The 1sσ level of Li²⁺ beside an antiproton at R = 0.6 bohr

An electron in ℝ³ has H = −½Δ − 3/r_A + 1/r_B in atomic units, with A and B fixed 0.6 apart. In ξ = (r_A+r_B)/0.6 and η = (r_B−r_A)/0.6, 1sσ has axial angular momentum m = 0, no node in ξ and no node in η. We enclose the 1sσ eigenvalue E.

Bounds are rounded outwards (lower ones down, upper ones up). Gaps and percentages come from the printed numbers, unless stated otherwise.

At R = 0 the level is the 1s state of charge 2, at −2. At large R, 1sσ becomes A's n = 1 parabolic state with n₁ = 0, n₂ = 0, at −9/2.

With E = −(50/9)p², 2r_Ar_B(H−E) splits into
X = −∂(ξ²−1)∂ + p²(ξ²−1) − 1.2ξ on ξ > 1 and Y = −∂(1−η²)∂ + p²(1−η²) − 2.4η on |η| < 1.
Let α be X's lowest eigenvalue, and β Y's lowest. Both grow with p, and they cancel at the p of 1sσ. So any p and λ with α ≥ λ ≥ −β prove E ≥ −(50/9)p², and the reverse inequalities prove the reverse.

For a lower bound take p = 0.745 and λ = 0.47, and put ν = 1.2/2p = 120/149 and x = 1.49(ξ−1). Expand in Laguerre functions, f = e^(−x/2) Σ cₖLₖ(x). X is the diagonal 2.98(k+1/2) − ν(ν−1) − 1.2, plus D†D with D = x d/dx + x/2 + 29/149. D†D is a sum of squares that link neighbouring k. Dropping the squares that reach k ≥ 2 can only lower X − 0.47. It leaves a diagonal tail ≥ 5.93 and this form, exact in the proof and rounded here:
−0.02325c₀² + 2.957c₁² + (−0.1946c₀ + c₁)².
Gaussian elimination, here and below on the exact form, gives the pivots 0.0146 (c₀), 1.37 (c₁). Each negative one counts an eigenvalue under λ, and with no negative pivot, α ≥ 0.47.

On series Σ (2l+1)uₗPₗ(η) of Legendre polynomials, Y + 0.47 has the form Σ [(2l+1)(l²+l−1.93)uₗ² + 2.4(l+1)(uₗ−uₗ₊₁)² + 0.555025(l+1)(l+2)(uₗ−uₗ₊₂)²/(2l+3)]. Dropping the squares that reach l ≥ 4 leaves a tail ≥ 18.07 and this symmetric 4×4 band matrix:
l | diagonal | to l+1 | to l+2 | pivot
0 | 0.8400 | −2.4 | −0.3700 | 0.840
1 | 8.076 | −4.8 | −0.6660 | 1.22
2 | 32.72 | −7.2 | – | 4.41
3 | 78.36 | – | – | 53.5
With no negative pivot, β ≥ −0.47 and E ≥ −(50/9)(0.745)² ≥ −3.084.

For an upper bound keep every square, but set the coefficients with k ≥ 2 or l ≥ 4 to zero, which can only raise α and β. At p = 0.737, λ = 0.46 and ν = 600/737, X − 0.46 gives
−0.03467c₀² + 2.913c₁² + (−0.1859c₀ + c₁)² + (−1.186c₁)²,
which is about −0.00011 at (c₀, c₁) = (1, 0), so α < 0.46. Y + 0.46 gives Σ [(2l+1)(l²+l−1.94)uₗ² + 2.4(l+1)(uₗ−uₗ₊₁)² + 0.543169(l+1)(l+2)(uₗ−uₗ₊₂)²/(2l+3)], which is about −39 at (u₀, u₁, u₂, u₃) = (100, 34, 6, 1). So β < −0.46 and E < −3.017.

Keeping N Laguerre and L Legendre terms, and tuning p, gives these bounds on E. The spreads are the distances between the two bounds on α, and on β, at the true p.
N | L | α spread | β spread | lower | upper | gap/(−E) | time
0 | 0 | – | – | −15.8 | none | – | 6 ms
2 | 2 | 0.002 | 0.8 | −5.71 | −2.86 | 94% | 7 ms
2 | 4 | 0.002 | 0.003 | −3.052 | −3.039 | 0.43% | 6 ms
3 | 6 | 0.0003 | 6×10⁻⁷ | −3.04117 | −3.04055 | 0.020% | 7 ms
4 | 6 | 5×10⁻⁵ | 6×10⁻⁷ | −3.040796 | −3.040695 | 0.0033% | 7 ms
5 | 6 | 9×10⁻⁶ | 6×10⁻⁷ | −3.040741 | −3.040719 | 0.00072% | 6 ms
6 | 6 | 2×10⁻⁶ | 6×10⁻⁷ | −3.0407304 | −3.0407245 | 0.00019% | 5 ms
8 | 8 | 2×10⁻⁷ | 2×10⁻¹¹ | −3.04072634 | −3.04072598 | 1.2×10⁻⁵% | 6 ms
10 | 8 | 2×10⁻⁸ | 2×10⁻¹¹ | −3.040726137 | −3.040726100 | 1.2×10⁻⁶% | 7 ms
The first row, with no squares, solves 2p + 0.6/p − 0.36/p² = 3.6. With long cuts but one whole group of squares omitted, the bound is −7.35 without 2.4(1−η) (142% too low), −3.95 without p²(1−η²) (30% too low) and −3.109 without D†D (2.2% too low).

Uncertified, the eigenfunctions of X and Y for 1sσ have ⟨ξ⟩ = 1.625, ⟨ξ²⟩ = 3.041, ⟨η⟩ = 0.556 and ⟨η²⟩ = 0.466. So ⟨1/r_A⟩ = (10/3)(1.625 + 0.556)/(3.041 − 0.466) = 2.82, ⟨1/r_B⟩ = (10/3)(1.625 − 0.556)/(3.041 − 0.466) = 1.38. Their unrounded values give ⟨−½Δ⟩ = 4.05 and, by the virial theorem, dE/dR = −1.7.

Changing B's charge at R = 0.6, cuts that reach a gap of 0.01% before rounding give:
Z_B | p | N | L | E
0 | 0.90 | 1 | 5 | [−4.5002, −4.4999]
−0.25 | 0.86 | 2 | 5 | [−4.1208, −4.1204]
−0.5 | 0.82 | 3 | 5 | [−3.7513, −3.7510]
−0.75 | 0.78 | 4 | 5 | [−3.3914, −3.3912]
−1 | 0.74 | 4 | 5 | [−3.0410, −3.0406]
−1.25 | 0.70 | 5 | 5 | [−2.6995, −2.6992]
−1.5 | 0.65 | 5 | 5 | [−2.3672, −2.3669]
The lowest m = 0 level is concave in Z_B, with slope −⟨1/r_B⟩, so the chords beside −1 prove 1.36 ≤ ⟨1/r_B⟩ ≤ 1.41.